Closed-walk bounds for the Γ-matrix Kitaev model on a partly bond-decorated Shastry–Sutherland lattice, K = (1, 1, 1)

Spins 3/2, each with five anticommuting Hermitian matrices Γ that square to 1, sit on the infinite Shastry–Sutherland lattice with an extra site on each bond of one kind. Its 2D cell has twelve sites (A1 to A4, B1 to B8), and B2(0,−1) is B2 shifted by (0,−1) cells. Each cell's 18 bonds form three symmetry classes:
class 1, K₁ = 1: A1–B2, A1–B5, A2–B1, A2–B3, A3–B7, A3–B8, A4–B4, A4–B6 (making three-site paths)
class 2, K₂ = 1: A1–B1, A1–B4, A2–B2(0,−1), A2–B7(−1,0), A3–B3, A3–B6, A4–B5(1,0), A4–B8(0,1) (making three-site paths)
class 3, K₃ = 1: A1–A3(−1,1), A2–A4 (original bonds, making dimers)
A site uses a different Γ for each of its bonds in H = Σ K ΓᵢΓⱼ. Bound the ground-state energy per site, e, without assuming a flux sector.

Bounds are rounded outwards (lower ones down, upper ones up), and any percentage after “over” down. Gaps come from the printed bounds.

Kitaev's mapping turns H into free Majorana fermions with conserved bond signs uᵢⱼ = −uⱼᵢ = ±1. For the best signs, e = −⟨|ε|⟩/2, averaged over the eigenvalues ε of Mᵢⱼ = iKuᵢⱼ. Row sums show |ε| ≤ 5. The moments μₙ = ⟨εⁿ⟩ count closed walks, and odd loops cancel against their reverses. Let w₁, w₂, w₃, w₄, w₅, w₆ be the mean product of iu around these loops, from −1 (π flux) to 1:
w₁: A1–B2–A2(0,1)–B3(0,1)–A3(0,1)–B8(0,1)–A4–B4, two octagons a cell
w₂: A1–B1–A2–B3–A3–B6–A4–B4, two octagons a cell
w₃: A1–B1–A2–A4–B5(1,0)–A1(1,0)–A3(0,1)–B3(0,1)–A2(0,1)–B2, eight decagons a cell
w₄: A1–B1–A2–A4–B8(0,1)–A3(0,1)–B6(0,1)–A4(0,1)–A2(0,1)–B2, four decagons a cell
w₅: A1–B4–A4–B6–A3–B3–A2–B7(−1,0)–A3(−1,0)–B6(−1,0)–A4(−1,0)–B5, eight dodecagons a cell
w₆: A1–B1–A2–A4–B5(1,0)–A1(1,0)–A3(0,1)–B6(0,1)–A4(0,1)–A2(0,1)–B7(−1,1)–A3(−1,1), two dodecagons a cell
With ΣK² = 5 at A1 and 2 at B1,
  μ₂ = 3
  μ₄ = 19
  μ₆ = 139
  μ₈ = 1091 + (8/3)w₁ + (8/3)w₂
  μ₁₀ = 26759/3 + (200/3)w₁ + (190/3)w₂ + (40/3)w₃ + (20/3)w₄
  μ₁₂ = 74907 + 1112w₁ + 1000w₂ + 448w₃ + 224w₄ + 16w₅ + 4w₆

Per cell, M maps the amplitudes of eight B sites onto only four A sites, so 1/3 of the modes are zero in every sector. Leaving those out makes μ₀ = 2/3. Cauchy–Schwarz gives e ≥ −√(μ₀μ₂)/2 ≥ −0.7072. An even polynomial that touches t = |ε| from above at 3/2 and 3 uses more:
  8019 + 6075t² − 432t⁴ + 16t⁶ − 13122t = (2t − 3)²(t − 3)²(99 + 36t + 4t²) ≥ 0.
Averaging gives 13122⟨|ε|⟩ ≤ 17587 for any flux. So e ≥ −17587/26244 > −0.6702.

For a trial sector, take u = 1 along each bond as listed, but −1 on A3–B7, A4–B4 and A1–A3(−1,1), repeated in every cell. Then w₁ = −1, w₂ = −1, w₃ = 1, w₄ = 1, w₅ = 1 and w₆ = −1, and this sector has μ₄ = 19 and μ₆ = 139. Hölder's inequality gives e ≤ −√(μ₂³/μ₄)/2 ≤ −0.5960, and polynomials under |ε| of degree 8, 12, 16 and 60 give −0.6488, −0.6611, −0.6634 and −0.6654. An uncertified band sum is −0.6654.

Any even polynomial above |ε| on [0, 5] bounds e from below once every loop is given its worst flux. A linear program picks one of each degree, and Sturm's theorem checks it. The last two columns describe the uncertified optimum, and like the gap they use the loop relations.
degree | loop types | e ≥ | with loop relations | relative gap to −0.6654 | touches at t | w₁, w₂, w₃, w₄
2 | 0 | −0.7072 | −0.7072 | 6.3% | 2.1 | –
4 | 0 | −0.6939 | −0.6939 | 4.3% | 2.0, 5.0 | –
6 | 0 | −0.6692 | −0.6692 | 0.57% | 1.4, 2.8 | –
8 | 2 | −0.6684 | −0.6684 | 0.45% | 1.4, 2.8, 5.0 | −1, −1
10 | 4 | −0.6664 | −0.6664 | 0.15% | 1.2, 2.3, 3.0 | −1, −1, 1, 1
12 | 6 | −0.6663 | −0.6663 | 0.14% | 1.2, 2.3, 2.9, 5.0 | −1, −1, 1, 1
14 | 14 | −0.6660 | −0.6657 | 0.045% | 1.1, 1.7, 2.6, 3.1 | −1, −1, 1, 1
16 | 32 | −0.6660 | −0.6657 | 0.045% | 1.0, 1.6, 2.6, 3.0 | −1, −1, 1, 1
18 | 113 | −0.6660 | −0.6655 | 0.015% | 0.9, 1.5, 2.4, 2.8, 3.1 | −1, −1, 1, 1
Loops of types 1 and 2 merge into one of type 5, whose sign is their product. That relation requires −w₁ − w₂ − w₅ ≤ 1. Without the relations, the optimum at degree 14 has w₁ = −1, w₂ = −1 and w₅ = −1, which makes the left side 3.

The best lower bound is the table's entry for degree 18 with loop relations, from a separate polynomial that isn't printed. So −0.6655 ≤ e ≤ −0.6654. At degree 18 with the loop relations, w₁ ≥ −0.57 would force e ≥ −0.6653, so over 78% of those octagons have π flux; and w₂ ≥ −0.59 would force e ≥ −0.6653, so over 79% of those octagons have π flux. Only w₁, w₂ and w₃ were tested in this way.